Temple and Schur bounds for Fe₃ as a triangle

All 3 sites are Fe³⁺ (s = 5/2). H = Σ J Sᵢ·Sⱼ over 3 bonds (model values, cm⁻¹):
J = 25 on 1–2
J = 24 on 2–3
J = 16 on 1–3
Bound E(S), the lowest energy of total spin S, and find the ground state's spin.

Bounds are rounded outwards (lower ones down, upper ones up), and the squared elements w and the terms of Schur's sum are rounded up. Errors and differences come from the printed numbers.

With S(…) summing spins, H is H₀ = 16 S₁·S₃ + 24 S(1,3)·S₂ plus V = S₁·S₂. If S(1,3) has spin a, H₀ has Kambe's levels ε = −4 a(a+1) + 12 S(S+1) − 245. Also S₁·S₂ ≥ −(5/2)×(5/2 + 1) = −8.75.

By Weyl, a sector's nth level is at least its nth ε − 8.75; ρ is this bound for n = 2. Its first Kambe state has ⟨H⟩ = η ≥ E, where each bond of V adds J × projection factors × the dot product of the groups it joins. V's squared elements w to other states follow from 6j symbols, and only nonzero ones are listed. Temple gives E ≥ η − Σw/(ρ − η) if η < ρ. The Schur complement gives E ≥ L if L < ρ and Σ w/(ε − 8.75 − L) ≤ η − L.

S = 3/2, 4 multiplets: a = 4 at ε = −280, 3 at −248, 2 at −224, 1 at −208.
  η = −280 + 1×(1/2)×(−25/2) = −286.25, and ρ = −256.75.
  To a = 3 at −248: w < 2.679
  Temple: E ≥ −286.25 − 2.679/29.5 ≥ −286.3409.
  Schur: L = −286.3406 works, as 2.679/29.5906 ≤ 0.09054 ≤ 0.0906.

S = 1/2, 2 multiplets: a = 3 at ε = −284, 2 at −260.
  η = −284 + 1×(1/2)×(−10) = −289, and ρ = −268.75.
  To a = 2 at −260: w = 27/16 = 1.6875
  Temple: E ≥ −289 − 1.6875/20.25 ≥ −289.0834.
  Schur: L = −289.083 works, as 1.6875/20.333 ≤ 0.083 ≤ 0.083.

Diagonalization certifies −286.328840 ≤ E(3/2) ≤ −286.328839. Errors from that upper end, relative to η − E ≈ −286.25 + 286.328839 = 0.078839, with Schur and Ritz keeping the lowest Kambe states exactly:
  Weyl: ≥ −288.75 (3071%)
  Temple: ≥ −286.3409 (15%)
  1 state: ≥ −286.3406 (15%), ≤ −286.25 (100%)
  2 states: ≥ −286.328866 (0.034%), ≤ −286.32859 (0.32%)
  3 states: ≥ −286.328840 (<0.01%), ≤ −286.328838 (<0.01%)
Second-order perturbation theory, −286.25 − 2.679/32 ≈ −286.3337, is too low by 6.2% of η − E.

For other spins Weyl gives E(5/2) ≥ −268.75 from a = 5, E(7/2) ≥ −184.75 from a = 5, E(9/2) ≥ −76.75 from a = 5, and no less for the rest. So S = 1/2 is lowest, by between −286.32884 + 289 = 2.67116 and −286.328839 + 289.083 = 2.754161 cm⁻¹.